Hydrogen in a hard sphere with a square-planar field

In atomic units and without spin, H = ½p² − 1/r + 0.001(x⁴ − 6x²y² + y⁴) in the continuum ball r < 6, with ψ = 0 at its wall. Enclose E, the lowest level with L_z ≡ 2 mod 4, odd parity in y and odd parity in z. Levels are counted within that sector.

Bounds are rounded outwards (lower ones and floors down, upper ones up). Gaps come from the printed numbers.

Split off U = 0.001(x⁴ − 6x²y² + y⁴), which is at least −1.296 in the ball. The rest separates, and local energies bound its first levels:
level | orbital (m) | at least | with U = −1.296
1 | 4f (2) | 0.4215 | −0.8745
2 | 6h (2) | 0.9829 | −0.3131
3 | 5f (2) | 1.1933 | −0.1027
4 | 8k (2) | 1.6669 | 0.3709
5 | 8k (6) | 1.6669 | 0.3709
6 | 7h (2) | 2.0572 | 0.7612
7 | 6f (2) | 2.2512 | 0.9552
8 | 10m (2) | 2.4771 | 1.1811

Try f = r³(6 − r)Y(3, 2), where Y(ℓ, m) are normalized spherical harmonics with Condon–Shortley signs, taken real and going as sin mφ.
  (x⁴ − 6x²y² + y⁴)Y(3, 2) = r⁴[−(8/33)Y(3, 2) + (16√11/429)Y(5, 2) + (4√858/429)Y(7, 6) − (0.022839)Y(7, 2)], and ⟨r⁴⟩ = 42768/91.
With ⟨½p²⟩ = 55/72 and ⟨1/r⟩ = 11/48, E ≤ 55/72 − 11/48 − 0.11393 ≤ 0.4208, and the variance is 0.2917. Temple's bound E ≥ ⟨H⟩ − variance/(ρ − ⟨H⟩) needs a floor ρ under level 2 but above ⟨H⟩, and −0.3131 is too low.

To raise it, replace U by sU − 1.296(1 − s), so that every level rises with s. A floor ρ for one level then stays valid at larger s. There, each negative root of (H − ρ)v = μ(H − ρ)²v in a basis gives a floor ρ + 1/μ for one of the levels below (Lehmann). With 100 polynomials, and each s chosen beforehand from their Ritz values:
s | floor used | new floors, from level 1 | seconds, given the matrices
0.15 | 1.1811 for level 8 | −0.6920, −0.1321, 0.0809, 0.5477, 0.5680, 0.9453, 1.1396 | 0.005
0.3 | 1.1396 for level 7 | −0.5103, 0.0475, 0.2641, 0.7237, 0.7649, 1.1291 | 0.004
0.55 | 1.1291 for level 6 | −0.2092, 0.3441, 0.5686, 1.0151, 1.0920 | 0.005
0.6 | 1.0920 for level 5 | −0.1493, 0.4029, 0.6294, 1.0730 | 0.004
0.95 | 1.0730 for level 4 | 0.2667, 0.8108, 1.0549 | 0.004
1 | 1.0549 for level 3 | 0.3256, 0.8685 | 0.004
With ρ = 0.8685 as the floor for level 2, the single function f gives about 0.42079 − 0.2917/0.4477, so E ≥ −0.24. Three orthogonal functions, each normalized, do better:
function | row of H | row of H² | coefficient
r³(6 − r)Y(3, 2) | 0.4208, 0.3021, 0.1461 | 0.46880, 1.32135, 0.42661 | 50
r³(6 − r)(r − 9/2)Y(3, 2) | 0.3021, 1.4933, 0.1216 | 1.32135, 5.33202, 0.68051 | −12
r⁷(6 − r)Y(7, 6) | 0.1461, 0.1216, 2.1771 | 0.42661, 0.68051, 8.85654 | −1
That mixture has ⟨H⟩ ≈ 895.0007/2645 ≈ 0.3384, ⟨H²⟩ ≈ 336.71866/2645 ≈ 0.12730 and variance 0.0128, so 0.314 ≤ E ≤ 0.339.

Lehmann's lower bound is Temple's for the best mixture. Here it and Ritz's upper bound use polynomials in r, x, y and z that vanish at the wall, and Δ ≈ 0.543 is the distance to level 2.
degree | functions | Lehmann from 0.8685 | Ritz | gap/Δ | seconds, given the matrices
4 | 1 | −0.24 | 0.43 | 1.2 | 0.003
5 | 2 | 0.310 | 0.342 | 0.059 | 0.003
6 | 4 | 0.313 | 0.339 | 0.048 | 0.004
7 | 6 | 0.317 | 0.338 | 0.039 | 0.004
8 | 10 | 0.3208 | 0.3290 | 0.015 | 0.004
10 | 20 | 0.32534 | 0.32585 | 9.4e-4 | 0.004
12 | 35 | 0.325640 | 0.325740 | 1.8e-4 | 0.005
14 | 56 | 0.3256928 | 0.3256974 | 8.5e-6 | 0.006
17 | 100 | 0.32569619 | 0.32569665 | 8.5e-7 | 0.008
The first floor, −0.3131, is below E itself.

The best function has ⟨x⁴ − 6x²y² + y⁴⟩ ≈ −119 (f has −114), and its largest weights are 0.9804 on Y(3, 2), 0.0107 on Y(5, 2), 0.0085 on Y(7, 6), 3.0e-4 on Y(7, 2) and 4.1e-5 on Y(11, 10) (uncertified).

Scaling the applied field:
factor | steps in s | level 2's floor before | after | lower | upper
0.1 | 1 | 0.8533 | 0.9741 | 0.413666 | 0.413667
0.3 | 1 | 0.5941 | 0.9547 | 0.396975 | 0.396976
0.7 | 3 | 0.0757 | 0.9090 | 0.358994 | 0.358995
1 | 6 | −0.3131 | 0.8685 | 0.325696 | 0.325697
1.3 | 7 | −0.7019 | 0.8231 | 0.287349 | 0.287352